Which solvable potential comes closest to an algebraic well in two dimensions?

In the continuum in two dimensions, H = −∇² + V(r) (ħ = 1, mass ½), with V(r) = −100/(1 + r²)^(3/2). With n radial nodes, bound the levels (n = 0, |m| = 1), (n = 1, m = 0), (n = 0, |m| = 2) and (n = 2, m = 0) by pointwise comparison with solvable potentials. Errors, in brackets, are relative to the binding energy.

Bounds are rounded outwards (lower ones down, upper ones up). Errors and the gap come from the printed numbers.

Let U be V plus the centrifugal term. If U − W ≥ c everywhere, min–max puts each level above c plus W's level, and U − W ≤ c puts it below. Each c is proved in interval arithmetic, for rounded parameters. Only some of the forms tried are listed. On each side the last is the best, leaving aside any that barely improves on a simpler one. Errors are measured from the middle of the node count's interval.

For n = 0, |m| = 1, U = −100/(1 + r²)^(3/2) + 0.75/r², and a validated node count gives −58.1476 < E < −58.1475.
- The Coulomb form, W = s(s − 1)/r² − b/r, has the level −b²/(2n + 2s)². With s = 1.5 and b = 11.8: W = 0.75/r² − 11.8/r and U − W ≥ −50.64, tightest at r ≈ 0.38. Adding −(11.8/3)² ≈ −15.47 gives E ≥ −66.2 (14%).
- The Pöschl–Teller form, W = α²s(s − 1)/sinh²(αr) − α²b(b + 1) sech²(αr), has the level −α²(b − s − 2n)² if b > s + 2n. With α = 1.3, s = 1.49 and b = 6.63: W = 1.233869/sinh²(1.3r) − 85.491861 sech²(1.3r) and U − W ≥ −13.5639, tightest at r ≈ 0.65. Adding −(1.3·5.14)² ≈ −44.64912 gives E ≥ −58.214 (0.11%).
- From below, the search found no gain from moving s away from 1.5 in the Coulomb form.
- The oscillator form, W = s(s − 1)/r² + b²r², has the level b(4n + 2s + 1). With s = 1.5 and b = 9.64: W = 0.75/r² + 92.9296r² and U − W ≤ −94.64, tightest at r ≈ 0.46. Adding 9.64·4 ≈ 38.56 gives E ≤ −56.0 (3.7%).
- Pöschl–Teller, with α = 1.1, s = 1.5 and b = 8.89: W = 0.9075/sinh²(1.1r) − 106.385741 sech²(1.1r) and U − W ≤ 8.507, tightest at r ≈ 0.46. Adding −(1.1·7.39)² ≈ −66.081 gives E ≤ −57.57 (0.99%).
- From above, the search found no gain from moving s away from 1.5 in the oscillator form.
The gap is 1.1%. This is how far the two best curves lie from U:
r | 0.15 | 0.27 | 0.43 | 0.63 | 0.85
probability inside r | 2% | 15% | 50% | 85% | 98%
Pöschl–Teller, below | 0.46 | 0.02 | 0.02 | 0.0007 | 0.15
Pöschl–Teller, above | 1.38 | 0.67 | 0.02 | 0.70 | 3.25

For n = 1, m = 0, U = −100/(1 + r²)^(3/2) − 0.25/r², and a validated node count gives −42.895 < E < −42.894.
- Coulomb, with s = 0.5 and b = 11.8: W = −0.25/r² − 11.8/r and U − W ≥ −50.64, tightest at r ≈ 0.38. Adding −(11.8/3)² ≈ −15.47 gives E ≥ −66.2 (54%).
- Pöschl–Teller, with α = 1.3, s = 0.5 and b = 6.68: W = −0.4225/sinh²(1.3r) − 86.701056 sech²(1.3r) and U − W ≥ −13.503, tightest at r ≈ 0.75. Adding −(1.3·4.18)² ≈ −29.528 gives E ≥ −43.04 (0.34%).
- Oscillator, with s = 0.5 and b = 8.27: W = −0.25/r² + 68.3929r² and U − W ≤ −87.66, tightest at r ≈ 0.61. Adding 8.27·6 ≈ 49.62 gives E ≤ −38.0 (11%).
- Pöschl–Teller, with α = 1.1, s = 0.5 and b = 8.56: W = −0.3025/sinh²(1.1r) − 99.018656 sech²(1.1r) and U − W ≤ 2.76, tightest at r ≈ 0.59. Adding −(1.1·6.06)² ≈ −44.44 gives E ≤ −41.6 (3.0%).

For n = 0, |m| = 2, U = −100/(1 + r²)^(3/2) + 3.75/r², and a validated node count gives −40.8896 < E < −40.8895.
- Coulomb, with s = 2.5 and b = 23.5: W = 3.75/r² − 23.5/r and U − W ≥ −24.65, tightest at r ≈ 0.52. Adding −(23.5/5)² ≈ −22.09 gives E ≥ −46.8 (14%).
- Pöschl–Teller, with α = 1.3, s = 2.49 and b = 6.59: W = 6.270069/sinh²(1.3r) − 84.530589 sech²(1.3r) and U − W ≥ −12.5692, tightest at r ≈ 0.40. Adding −(1.3·4.1)² ≈ −28.4089 gives E ≥ −40.979 (0.22%).
- Kratzer, with s = 4.74 and b = 78.4: W = 17.7276/r² − 78.4/r and U − W ≤ 29.41, tightest at r ≈ 0.47 and 1.2. Adding −(78.4/9.48)² ≈ −68.39 gives E ≤ −38.9 (4.9%).
- Pöschl–Teller, with α = 1.1, s = 2.5 and b = 8.51: W = 4.5375/sinh²(1.1r) − 97.925421 sech²(1.1r) and U − W ≤ 3.508, tightest at r ≈ 0.60. Adding −(1.1·6.01)² ≈ −43.705 gives E ≤ −40.19 (1.7%).

For n = 2, m = 0, U = −100/(1 + r²)^(3/2) − 0.25/r², and a validated node count gives −20.387 < E < −20.386.
- Pöschl–Teller, with α = 1.2, s = 0.5 and b = 7.53: W = −0.36/sinh²(1.2r) − 92.492496 sech²(1.2r) and U − W ≥ −7.76, tightest at r ≈ 1.3. Adding −(1.2·3.03)² ≈ −13.2205 gives E ≥ −20.99 (3.0%).
- Kratzer, with s = 3.37 and b = 59.5: W = 7.9869/r² − 59.5/r and U − W ≤ 19.12, tightest at r ≈ 0.32 and 1.7. Adding −(59.5/10.74)² ≈ −30.69 gives E ≤ −11.5 (44%).
- Pöschl–Teller, with α = 1.1, s = 0.5 and b = 8.36: W = −0.3025/sinh²(1.1r) − 94.682016 sech²(1.1r) and U − W ≤ 0, tightest at r ≈ 0.68 and ∞. Adding −(1.1·3.86)² ≈ −18.03 gives E ≤ −18.0 (12%).

By these comparisons, the step from (n = 0, |m| = 1) up to (n = 1, m = 0) is between 14.5 and 16.7, which proves their order.